Ground-state phase diagram of the Ising model on the hexagonal lattice of chains

The infinite hexagonal lattice of chains consists of the integer points (x, y, z), with metric R² = 3x² + 3xy + 3y² + 2z². Each site has a spin σ = ±1, and H = Σ J σᵢσⱼ + Σ Y σᵢσⱼσₖσₗ, counting each pair once, with couplings labelled by symmetry class. Y acts on every image of the rectangle (0,0,0), (1,0,0), (0,0,1), (1,0,1) (3 per site).

class | R² | example | pairs per site
1 | 2 | (0,0,0) to (0,0,1) | 1
2 | 3 | (0,0,0) to (1,0,0) | 3
3 | 5 | (0,0,0) to (1,0,1) | 6

Bound the ground-state energy per site, E₀, for all real J₁, J₂, J₃ and Y.

With spatial averages C = ⟨σᵢσⱼ⟩ and U = ⟨σᵢσⱼσₖσₗ⟩, the energy per site is E = J₁C₁ + 3J₂C₂ + 6J₃C₃ + 3YU. An inequality that holds in every state of a small cluster can be averaged over all the cluster's symmetry images. That makes it a linear constraint on these moments in any configuration, periodic or not. Below, a, b, c, … are the values on a cluster's sites, in order, and brackets give the classes of their pairs.

On the equilateral triangle a (0,0,0), b (1,0,0), c (0,1,0) [all pairs in class 2], ⟨(a+b+c)²⟩ = 3 + 6C₂ ≥ 1, as the sum is odd, so L₁ = 1 + 3C₂ ≥ 0.
On the rectangle a (0,0,0), b (1,0,0), c (0,0,1), d (1,0,1) [ac, bd in class 1; ab, cd in 2; ad, bc in 3; abcd in U], ⟨(1−a)(1+b)(1+c)(1−d) + (1+a)(1−b)(1−c)(1+d)⟩ = 2 − 4C₁ − 4C₂ + 4C₃ + 2U, so L₂ = 1 − 2C₁ − 2C₂ + 2C₃ + U ≥ 0.
On the sites of L₂, ⟨(1−a)(1−b)(1+c)(1+d) + (1+a)(1+b)(1−c)(1−d)⟩ = 2 − 4C₁ + 4C₂ − 4C₃ + 2U, so L₃ = 1 − 2C₁ + 2C₂ − 2C₃ + U ≥ 0.
On the sites of L₂, ⟨(1−a)(1+b)(1−c)(1+d) + (1+a)(1−b)(1+c)(1−d)⟩ = 2 + 4C₁ − 4C₂ − 4C₃ + 2U, so L₄ = 1 + 2C₁ − 2C₂ − 2C₃ + U ≥ 0.
On the sites of L₂, ⟨(1−a)(1−b)(1−c)(1−d) + (1+a)(1+b)(1+c)(1+d)⟩ = 2 + 4C₁ + 4C₂ + 4C₃ + 2U, so L₅ = 1 + 2C₁ + 2C₂ + 2C₃ + U ≥ 0.
On a (0,0,0), b (1,0,0), c (0,1,0), d (0,0,1), e (1,0,1), add these lines, whose means follow the arrows:
  −(ad + be) → −2C₁
  2(ac + bc) + ab + de → 6C₂
  −(ae + bd) − 2(cd + ce) → −6C₃
  −abde → −U
Over 2⁵ states the least sum is −3, so L₆ = 3 − 2C₁ + 6C₂ − 6C₃ − U ≥ 0.
On the sites of L₆, add:
  ad + be → 2C₁
  2(ac + bc) + ab + de → 6C₂
  2(cd + ce) + ae + bd → 6C₃
  −abde → −U
Over 2⁵ states the least sum is −3, so L₇ = 3 + 2C₁ + 6C₂ + 6C₃ − U ≥ 0.
On a (0,0,0), b (1,0,0), c (0,1,0), d (0,0,1), e (1,0,1), f (0,1,1), add:
  abde + acdf + bcef → 3U
Over 2⁶ states the least sum is −1, so L₈ = 1 + 3U ≥ 0.

These, with the obvious 1 − U ≥ 0, enclose a polytope with 8 vertices. As E is linear, its least value at a vertex bounds E₀ from below.

vertex | k with Lₖ = 0 | C₁ | C₂ | C₃ | U | E
I | 2, 3, 4, 6 | 1 | 1 | 1 | 1 | J₁ + 3J₂ + 6J₃ + 3Y
II | 1, 2, 3, 6, 7 | 1 | −1/3 | −1/3 | 1 | J₁ − J₂ − 2J₃ + 3Y
III | 2, 4, 5, 7 | −1 | 1 | −1 | 1 | 3J₂ + 3Y − J₁ − 6J₃
IV | 1, 4, 5, 6, 7 | −1 | −1/3 | 1/3 | 1 | 2J₃ + 3Y − J₁ − J₂
V | 1, 3, 4, 5, 6, 8 | −1/3 | −1/3 | 1/3 | −1/3 | (6J₃ − J₁ − 3J₂ − 3Y)/3
VI | 2, 3, 4, 8 | 1/3 | 1/3 | 1/3 | −1/3 | (J₁ + 3J₂ + 6J₃ − 3Y)/3
VII | 1, 2, 3, 5, 7, 8 | 1/3 | −1/3 | −1/3 | −1/3 | (J₁ − 3J₂ − 6J₃ − 3Y)/3
VIII | 2, 4, 5, 8 | −1/3 | 1/3 | −1/3 | −1/3 | (3J₂ − J₁ − 6J₃ − 3Y)/3

Periodic structures realize these:
I: σ = +1 everywhere.
II: σ = −1 only where y ≡ 0 mod 2 (2-site cell).
III: σ = −1 only where z ≡ 0 mod 2 (2-site cell).
IV: σ = −1 only where y + z ≡ 0 mod 2 (2-site cell).
V: σ = +1 only where x − y − z ≡ 0 mod 3 (3-site cell).
VI: σ = +1 only where 2x − 2y + 3z ≡ 0 mod 6 (6-site cell).
VII: σ = −1 only where 2x − 2y + 3z ≡ 0, 1, 3 mod 6 (6-site cell).
VIII: σ = +1 only where 2x − 2y + 3z ≡ 0, 2 mod 6 (6-site cell).

As all 8 are realized, the bound is always exact. A realized vertex is a ground state wherever no adjacent vertex (in brackets) is lower, for example:
VI: J₁ + 3J₂ + 6J₃ + 6Y ≥ 0 (I), J₁ + 3J₂ ≤ 0 (V), J₂ + 2J₃ ≤ 0 (VII), J₁ + 6J₃ ≤ 0 (VIII).
VII: J₁ + 6Y ≥ 0 (II), 3J₂ + 3Y ≥ J₁ + 3J₃ (III), 3J₃ + 3Y ≥ J₁ (IV), 6J₃ ≥ J₁ (V), J₂ + 2J₃ ≥ 0 (VI), 3J₂ ≥ J₁ (VIII).
VIII: 3J₂ + 6Y ≥ J₁ + 6J₃ (III), 2J₃ ≥ J₂ (V), J₁ + 6J₃ ≥ 0 (VI), J₁ ≥ 3J₂ (VII).

The last table starts from the box in which each moment has its own range, and admits the Lₖ by cluster size. It counts the region's vertices and those that a structure realizes. The searches whose results were kept took 1 s.

inequalities | vertices | realized | relative volume
none | 16 | 2 | 20.3
up to 3 sites | 16 | 2 | 13.5
up to 4 sites | 9 | 6 | 1.35
up to 5 sites | 7 | 6 | 1.02
up to 6 sites | 8 | 8 | 1.00